A one-dimensional cluster ABCD with contact forces

The real line holds one particle A of mass 1, one particle B of mass 1, one particle C of mass 1 and a fixed centre D. H = Σpᵢ²/2mᵢ + Σgᵢⱼδ(xᵢ − xⱼ) over six pairs (ħ = 1), where g(AB) = −1, g(AC) = 2, g(AD) = −2, g(BC) = −2, g(BD) = −3 and g(CD) = −2. Is ABCD stable, and where is the bottom E of its spectrum?

Decimal bounds, including those on the margin of stability, are rounded outwards (lower ones down, upper ones up). Percentages come from the printed bounds.

A pair of reduced mass μ has the cusp exp(−κ|x|), with κ = −μg: κ(AB) = 1 × 1/2 = 1/2, κ(AC) = −2 × 1/2 = −1, κ(AD) = 2 × 1 = 2, κ(BC) = 2 × 1/2 = 1, κ(BD) = 3 × 1 = 3 and κ(CD) = 2 × 1 = 2. So AB is bound at −½ × 1/2 × 1 = −1/4, AD is bound at −½ × 2 × 2 = −2, BC is bound at −½ × 1 × 2 = −1, BD is bound at −½ × 3 × 3 = −9/2 and CD is bound at −½ × 2 × 2 = −2.

Share each particle's kinetic energy equally among its attractive pairs (two for A, three for B, two for C), which then have reduced masses μ(AB) = 6/5, μ(AD) = 2, μ(BC) = 6/5, μ(BD) = 3 and μ(CD) = 2. Dropping the AC repulsion leaves E ≥ −Σμg²/2 = −49/2 = −24.5000.

Barta: E is at least the least Hψ/ψ of any positive ψ. The product ψ of the six cusps cancels every δ, and decays in each gap at the rate a = Σκ of the pairs spanning it. With vᵢ = −∂ᵢ ln ψ/mᵢ, the twelve orderings up to reflection have
ordering | a | v | Hψ/ψ = −Σ½mv² | probability, rounded to sum to 1
ABCD | 3/2, 5, 7 | −3/2, −7/2, −2, 0 | −37/4 | 0.0592
ABDC | 3/2, 5, 2 | −3/2, −7/2, 0, 2 | −37/4 | 0.2073
ACBD | 3/2, 11/2, 7 | −3/2, −4, −3/2, 0 | −41/4 | 0.0538
ACDB | 3/2, 11/2, 9/2 | −3/2, −4, 0, 9/2 | −77/4 | 0.0837
ADBC | 3/2, 9/2, 2 | −3/2, 0, 5/2, 2 | −25/4 | 0.2303
ADCB | 3/2, 9/2, 9/2 | −3/2, 0, 0, 9/2 | −45/4 | 0.1024
BACD | 9/2, 5, 7 | −9/2, −1/2, −2, 0 | −49/4 | 0.0197
BADC | 9/2, 5, 2 | −9/2, −1/2, 0, 2 | −49/4 | 0.0691
BCAD | 9/2, 9/2, 7 | −9/2, 0, −5/2, 0 | −53/4 | 0.0219
BDAC | 9/2, 11/2, 2 | −9/2, 0, 7/2, 2 | −73/4 | 0.0628
CABD | 2, 11/2, 7 | −2, −7/2, −3/2, 0 | −37/4 | 0.0404
CBAD | 2, 9/2, 7 | −2, −5/2, −5/2, 0 | −33/4 | 0.0494
The least value, in ACDB, proves E ≥ −77/4 = −19.2500. The probabilities go as 1/Πa, and averaging with their unrounded values gives E ≤ −10.5252.

The v need not be a gradient. Squaring ∂ᵢ + mᵢvᵢ proves E ≥ −max Σ½mv² whenever the separation speeds of two neighbours, before and after their exchange, add up to at least −2g: 2 for AB, −4 for AC, 4 for AD, 4 for BC, 6 for BD and 4 for CD. The centre D keeps v = 0. The optimum rounds to this, with v reversed and negated in mirror images.
ordering | v | Σ½mv²
ABCD | −1.97, −4.07, −1.37, 0 | 11.16135
ABDC | −2.14, −3.3, 0, 2.63 | 11.19325
ACBD | −1.25, −3.81, −2.51, 0 | 11.18935
ACDB | −0.84, −3.08, 0, 3.49 | 11.18605
ADBC | −2.08, 0, 2.7, 3.28 | 11.1874
ADCB | −1.66, 0, 0.92, 4.34 | 11.2188
BACD | −4.31, −0.21, −1.96, 0 | 11.2309
BADC | −4.15, −0.99, 0, 2.04 | 11.1821
BCAD | −4.11, −0.09, −2.34, 0 | 11.1879
BDAC | −3.42, 0, 3.01, 1.25 | 11.1595
CABD | −2, −3.44, −2.58, 0 | 11.245
CBAD | −3.04, −3.06, −1.92, 0 | 11.1458
In ABDC, for instance, AB has −1.16 + 3.16 = 2 with BADC, BD has 3.3 + 2.7 = 6 with ADBC and DC has 2.63 + 1.37 = 4 with ABCD. Hence E ≥ −11.245.

For an upper bound, let the rate in a gap depend freely on the two groups that it separates: a = 1.7 for A–BCD, 4.1 for B–ACD, 2.4 for C–ABD, 7.3 for D–ABC, 5.2 for AB–CD, 5.2 for AC–BD and 5.1 for AD–BC.
ordering | probability | v | Σ½mv² | contacts Σga
ABCD | 0.0605 | −1.7, −3.5, −2.1, 0 | 9.775 | −1.7 − 10.4 − 14.6 = −26.7
ABDC | 0.1840 | −1.7, −3.5, 0, 2.4 | 10.45 | −1.7 − 15.6 − 4.8 = −22.1
ACBD | 0.0605 | −1.7, −3.5, −2.1, 0 | 9.775 | 3.4 − 10.4 − 21.9 = −28.9
ACDB | 0.1077 | −1.7, −3.5, 0, 4.1 | 15.98 | 3.4 − 10.4 − 12.3 = −19.3
ADBC | 0.1876 | −1.7, 0, 2.7, 2.4 | 7.970 | −3.4 − 15.3 − 4.8 = −23.5
ADCB | 0.1098 | −1.7, 0, 1, 4.1 | 10.35 | −3.4 − 10.2 − 8.2 = −21.8
BACD | 0.0251 | −4.1, −1.1, −2.1, 0 | 11.22 | −4.1 + 10.4 − 14.6 = −8.3
BADC | 0.0763 | −4.1, −1.1, 0, 2.4 | 11.89 | −4.1 − 10.4 − 4.8 = −19.3
BCAD | 0.0256 | −4.1, −1, −2.2, 0 | 11.33 | −8.2 + 10.2 − 14.6 = −12.6
BDAC | 0.0763 | −4.1, 0, 2.8, 2.4 | 15.21 | −12.3 − 10.4 + 4.8 = −17.9
CABD | 0.0429 | −2.4, −2.8, −2.1, 0 | 9.005 | 4.8 − 5.2 − 21.9 = −22.3
CBAD | 0.0437 | −2.4, −2.7, −2.2, 0 | 8.945 | −4.8 − 5.1 − 14.6 = −24.5
The unrounded entries give E ≤ −10.8342, and sums of 3, 8 and 24 such functions give −10.8618, −10.9228 and −10.9587 (0.69 s).

Against E ≤ −10.9587, relative gaps are 124% for shared kinetic energy, 76% for Barta and 2.1% for the unrounded v, whose bound is −11.1891 (10 ms). Dropping the AC repulsion lowers that to −13.179. Uncertified, the optimum's multipliers (and the trial state) give probability 0.160 (0.172) to ABDC, 0.145 (0.170) to ADBC and 0.147 (0.122) to ACDB, the trial state's three likeliest orderings, while ⟨δ⟩ is 1.36 (1.31) for AB, 0.65 (0.79) for AC, 1.81 (1.83) for AD, 1.86 (1.79) for BC, 3.44 (3.41) for BD and 2.33 (2.36) for CD.

The same bound on the fragments gives thresholds of at least −9.6994 for A + BCD, at least −7.9006 for C + ABD, −9/2 for AC + BD, −3 for AD + BC, at least −2.7778 for B + ACD, −9/4 for AB + CD and at least −1.1177 for D + ABC. So ABCD is stable, by at least 1.2593, or about 11% of |E|.